Rydberg blockade on a 20-site patch of the square lattice, at detuning Δ = 0

20 atoms sit on a square grid of spacing 1 (dots are empty):
  .  1  .  2  .
  3  4  5  6  7
  8  9 10 11 12
 13 14 15 16 17
  . 18 19 20  .
A radius of 1.2 blockades 29 pairs. No such pair may be doubly excited. In units of half the Rabi frequency, H = −Σ σˣᵢ − Δk on the allowed configurations, where k counts excited atoms and Δ = 0. Bound the lowest energy E₀.

Bounds, including those on Hψ/ψ, ⟨k⟩ and the cliques' levels, are rounded outwards (lower ones down, upper ones up). Widths come from the printed bounds.

Keeping the blockade only inside the cliques {1,4}, {2,6}, {3,8}, {5,10}, {7,12}, {9}, {11,16}, {13,14}, {15}, {17}, {18,19}, {20} enlarges the space, which can only lower the energy. Each clique is then a superatom whose drive grows as √size, with lowest level −√2 > −1.415 and −√1 = −1, so E₀ ≥ −8×1.415 − 4×1 = −15.32.

Off-diagonal elements are ≤ 0, so E₀ ≥ min Hψ/ψ for any ψ > 0 (Barta). The N(k) configurations with k excitations leave at most F(k) atoms free to be excited. Take ψ = 0.77ᵏ. Then Hψ/ψ (last column) is lowest for an excited set that leaves the most free:
k | N | such a set | its free atoms | F | −k/0.77 − 0.77F ≥
0 | 1 | {} | {1…20} | 20 | −15.4
1 | 20 | {1} | {2,3,5…20} | 18 | −15.16
2 | 161 | {1,2} | {3,5,7…20} | 16 | −14.92
3 | 684 | {1,2,3} | {5,7,9…20} | 14 | −14.68
4 | 1697 | {1,2,3,5} | {7,9,11…20} | 12 | −14.44
5 | 2586 | {1,2,3,5,7} | {9,11,13…20} | 10 | −14.2
6 | 2504 | {1,2,3,5,9,13} | {7,11,12,15…20} | 9 | −14.73
7 | 1607 | {1,2,3,5,7,9,13} | {11,15…20} | 7 | −14.49
8 | 736 | {1,2,3,5,7,9,11,13} | {15,17,18,19,20} | 5 | −14.24
9 | 260 | {1,2,3,5,7,9,11,13,17} | {15,18,19,20} | 4 | −14.77
10 | 69 | {1,2,3,5,7,9,11,13,15,17} | {18,20} | 2 | −14.53
11 | 12 | {1,2,3,5,7,9,11,13,15,17,18} | {20} | 1 | −15.06
12 | 1 | {1,2,3,5,7,9,11,13,15,17,18,20} | {} | 0 | −15.59
So this ψ gives E₀ ≥ −15.59. From above, ψ = 0.7ᵏ weights the rows by N×0.49ᵏ ≈ 1, 9.80, 38.7, 80.5, 97.8, 73.0, 34.7, 10.9, 2.45, 0.423, 0.0551, 0.00469, 0.000192. The unrounded weights give ⟨k⟩ ≥ 3.988, so E₀ ≤ −(2/0.7)⟨k⟩ ≤ −11.39.

Now let ψ be any function of k. Barta gives E₀ ≥ −14.49 if every ratio r(k) = ψ(k+1)/ψ(k) has F(k)r(k) ≤ 14.49 − k/r(k−1). Rounding each down:
  r(0) = 14.49/20 → 0.724
  r(1) = (14.49 − 1/0.724)/18 → 0.728
  r(2) = (14.49 − 2/0.728)/16 → 0.733
  r(3) = (14.49 − 3/0.733)/14 → 0.742
  r(4) = (14.49 − 4/0.742)/12 → 0.758
  r(5) = (14.49 − 5/0.758)/10 → 0.789
  r(6) = (14.49 − 6/0.789)/9 → 0.765
  r(7) = (14.49 − 7/0.765)/7 → 0.762
  r(8) = (14.49 − 8/0.762)/5 → 0.798
  r(9) = (14.49 − 9/0.798)/4 → 0.802
  r(10) = (14.49 − 10/0.802)/2 → 1.01
  r(11) = (14.49 − 11/1.01)/1 → 3.598
and finally 14.49 − 12/3.598 ≈ 11 ≥ 0. This is a tridiagonal eigenproblem with squared off-diagonals (k+1)F(k) = 20, 36, 48, 56, 60, 60, 63, 56, 45, 40, 22, 12. Rayleigh's upper bound replaces F(k) by its mean (k+1)N(k+1)/N(k), giving 20, 2²×161/20 ≈ 32.2, 3²×684/161 ≈ 38.2, 4²×1697/684 ≈ 39.7, 5²×2586/1697 ≈ 38.1, 6²×2504/2586 ≈ 34.9, 7²×1607/2504 ≈ 31.4, 8²×736/1607 ≈ 29.3, 9²×260/736 ≈ 28.6, 10²×69/260 ≈ 26.5, 11²×12/69 ≈ 21.0, 12²×1/12 ≈ 12.0.

Or each excited atom brings its own factor:
atoms | neighbours | factor | true occupation ≈
1, 2 | 1: {4} | 0.83 | 0.48
3, 7 | 3: {4,8} | 0.83 | 0.44
13, 17 | 13: {8,14} | 0.83 | 0.44
18, 20 | 18: {14,19} | 0.83 | 0.44
5 | 5: {4,6,10} | 0.83 | 0.45
8, 12 | 8: {3,9,13} | 0.55 | 0.03
19 | 19: {15,18,20} | 0.55 | 0.03
4, 6 | 4: {1,3,5,9} | 0.55 | 0.01
9, 11 | 9: {4,8,10,14} | 0.83 | 0.41
10 | 10: {5,9,11,15} | 0.55 | 0.01
14, 16 | 14: {9,13,15,18} | 0.55 | 0.01
15 | 15: {10,14,16,19} | 0.83 | 0.41
Of the 10,338 configurations, none is worse than the first of these three:
  {4,6,8,10,12,14,16,19} excited, none free: −8/0.55 ≥ −14.546
  {1,2,3,5,7,9,11,13,15,17,18,20} excited, none free: −12/0.83 ≥ −14.458
  none excited, all free: −12×0.83 − 8×0.55 ≥ −14.360
So E₀ ≥ −14.546, against −15.59 with one factor.

Barta's and Rayleigh's bounds, each optimized separately, with parameters counted after symmetry and widths relative to the 12.2729 that driving provably gains:
  ψ(k), from the two tridiagonal eigenvalues (12 parameters): [−14.4832, −11.4644], 25%
  a factor per excited atom (12 parameters, 0.1 s): [−14.4223, −12.2517], 18%
  × a function of k (23 parameters, 0.2 s): [−13.6139, −12.2567], 11%
  × a factor per free atom (34 parameters, 2 s): [−12.4754, −12.2713], 1.7%
  × pair factors at distance 2 in the blockade graph (57 parameters, 4 s): [−12.3651, −12.2718], 0.76%
  eigenvector (all 10,338 configurations): [−12.2730, −12.2729]

Elsewhere ψ(k) gives [−4.50, −4.18] at Δ = −4, [−29.80, −28.61] at Δ = 2 and [−240.60, −240.59] at Δ = 20. For large Δ the ends approach −12Δ − 12/Δ and −12Δ − 12.0/Δ.